Ground-state bootstrap of a pair of double wells

On the whole of ℝ², with ħ = 1, H = ½(p_x² + p_y²) + V and
  V = −(x² + y²) + 0.5(x⁴ + y⁴) + (x − y)² − x.
Bound the ground energy E₀ on both sides.

Bounds, including derived ones, are rounded outwards (lower ones down, upper ones up). Widths, growth factors and percentages come from the printed numbers, and keep two significant digits.

Expanded, V = 0.5x⁴ + 0.5y⁴ − 2xy − x. The partial derivatives of V are
  V_x = 2x³ − 2y − 1
  V_y = 2y³ − 2x
Stationarity, ⟨[H, O]⟩ = 0, gives
  O = xp_x: ⟨p_x²⟩ = 2⟨x⁴⟩ − 2⟨xy⟩ − ⟨x⟩
  O = yp_y: ⟨p_y²⟩ = 2⟨y⁴⟩ − 2⟨xy⟩
  O = p_x: 2⟨x³⟩ − 2⟨y⟩ − 1 = 0
  O = p_y: 2⟨y³⟩ − 2⟨x⟩ = 0
So E₀ = ⟨ε⟩, with ε = 1.5x⁴ + 1.5y⁴ − 4xy − 1.5x.

Every state has ⟨O†O⟩ ≥ 0, and the ground state also has ⟨O†[H, O]⟩ ≥ 0, as O cannot lower its energy. For O = ∂_x + W, with a polynomial W, these are ⟨P⟩ ≥ 0 and ⟨N⟩ ≥ 0, where
  P = xV_x + W² − W_x, N = ½V_xx − 2WV_x + 0.5|∇W|², and likewise in the other variables.

From below:
  O = ∂_x − 1.1 + 0.9x − 0.88y + 0.67x² + 0.02xy + 0.25y²: P₁ = 2.4489x⁴ + 0.0268x³y + 0.3354x²y² + 0.01xy³ + 0.0625y⁴ + 1.206x³ − 1.1432x²y + 0.4148xy² − 0.44y³ − 0.664x² − 3.628xy + 0.2244y² − 4.32x + 1.916y + 0.31
  O = ∂_y − 0.64 − x + 1.1y + 0.47x² − 0.02xy + 0.31y²: P₂ = 0.2209x⁴ − 0.0188x³y + 0.2918x²y² − 0.0124xy³ + 2.0961y⁴ − 0.94x³ + 1.074x²y − 0.664xy² + 0.682y³ + 0.3984x² − 4.1744xy + 0.8132y² + 1.3x − 2.028y − 0.6904
  ε − 0.5P₁ − 0.5P₂ = 0.1651x⁴ − 0.004x³y − 0.3136x²y² + 0.0012xy³ + 0.4207y⁴ − 0.133x³ + 0.0346x²y + 0.1246xy² − 0.121y³ + 0.1328x² − 0.0988xy − 0.5188y² + 0.01x + 0.056y + 0.1902
This equals −0.07 + vᵀGv, where the positive pivots of G's Gaussian elimination show that it is a sum of squares:
  v = (y², xy, x², y, x, 1), G = [0.4207, 0.0006, −0.17, −0.0605, 0.0561, −0.274; 0.0006, 0.0264, −0.002, 0.0062, −0.0148, −0.0176; −0.17, −0.002, 0.1651, 0.0321, −0.0665, 0.0381; −0.0605, 0.0062, 0.0321, 0.0292, −0.0318, 0.028; 0.0561, −0.0148, −0.0665, −0.0318, 0.0566, 0.005; −0.274, −0.0176, 0.0381, 0.028, 0.005, 0.2602], pivots ≈ 0.42, 0.026, 0.096, 0.018, 0.0051, 0.012
Hence E₀ ≥ −0.07.

From above:
  O = ∂_x + 2.2x − 0.2y: N₃ = −8.8x⁴ + 0.8x³y + 3x² + 8.8xy − 0.8y² + 4.4x − 0.4y + 2.44
  O = ∂_y − 0.2x + 2.5y: N₄ = 0.8xy³ − 10y⁴ − 0.8x² + 10xy + 3y² + 3.145
  −ε − 0.2N₃ − 0.17N₄ − 0.19V_x − 0.07V_y = 0.26x⁴ − 0.16x³y − 0.136xy³ + 0.2y⁴ − 0.38x³ − 0.14y³ − 0.464x² + 0.54xy − 0.35y² + 0.76x + 0.46y − 0.83265
This equals −1.7 + vᵀGv:
  v = (y², xy, x², y, x, 1), G = [0.2, −0.068, −0.034, −0.07, −0.056, −0.22; −0.068, 0.068, −0.08, 0.056, 0.082, 0.19; −0.034, −0.08, 0.26, −0.082, −0.19, −0.34; −0.07, 0.056, −0.082, 0.09, 0.08, 0.23; −0.056, 0.082, −0.19, 0.08, 0.216, 0.38; −0.22, 0.19, −0.34, 0.23, 0.38, 0.86735], pivots ≈ 0.20, 0.045, 0.067, 0.031, 0.030, 0.021
Hence E₀ ≤ 1.7.

Give weight 1 to x and y and weight 2 to each momentum. Both conditions, for all O up to a total weight, and stationarity, for products of two such O, form a semidefinite program in the moments. Its least and greatest ⟨H⟩ bound E₀, and its duals are checked exactly. The width between the bounds is relative to the zero-point energy, E₀ − min V ≈ 2.38.

constraints | free moments | lower | upper | width | seconds
⟨V⟩ with position moments only | 14 | −2.0830 | none | — | 0.01
weight 2, without ⟨O†[H, O]⟩ ≥ 0 | 11 | −0.03 | none | — | 0.02
weight 2 (8 operators) | 17 | −0.03 | 1.30 | 0.56 | 0.03
weight 3 (16 operators) | 35 | 0.291 | 0.385 | 0.039 | 0.1
weight 4 (30 operators) | 52 | 0.30159 | 0.3053 | 0.0016 | 0.4
weight 5 (50 operators) | 85 | 0.30179000 | 0.3017979 | 3.3×10⁻⁶ | 3
weight 6 (80 operators) | 115 | 0.30179064 | 0.30179066 | 8.4×10⁻⁹ | 11

Trial states give E₀ ≤ 0.370 (Hartree product) and E₀ ≤ 0.30179066 (44 oscillator states a variable). The bootstrap's upper bound passes the first at weight 4.

With constraints left out at weight 4, each bound's distance from the opposite end of the best interval, [0.30179064, 0.30179066], grows by the factor in brackets:

restriction | lower | upper
momenta appear in no product | 0.285 (×84) | 1.12 (×230)
no product of two momenta | 0.30130 (×2.4) | 0.3081 (×1.8)
no O above weight 2 mixes variables | 0.3007 (×5.4) | 0.322 (×5.8)
⟨O†O⟩ only without momenta | 0.233 (×340) | 0.394 (×26)
no O of weight 4 acts on x | 0.2978 (×20) | 0.338 (×10)

The same constraints bound other means. The further columns are uncertified.

mean of | certified at weight 4 | a loose optimum at weight 2, without ⟨O†[H, O]⟩ ≥ 0 | Hartree product state
x | [0.8199, 0.8247] | 0.19 | 0.87
y | [0.6551, 0.6601] | 0.064 | 0.71
x² | [0.9430, 0.9469] | 1.00 | 0.98
y² | [0.7401, 0.7436] | 1.01 | 0.76
xy | [0.6259, 0.6301] | 0.75 | 0.62
x⁴ | [1.5863, 1.5944] | 1.14 | 1.64
p_x² | [1.0997, 1.1053] | 0.59 | 1.17

The covariance of x and y is in [0.081, 0.093], so they are correlated. The variance of x is at least 0.262, so the dipole sum rule makes its polarizability at least 4 × 0.262² ≥ 0.274. A Gaussian with variances 0.21 and 0.24, centred at (0.88, 0.72), gives E₀ ≤ 0.417, above the best upper bound by 4.8% of the zero-point energy.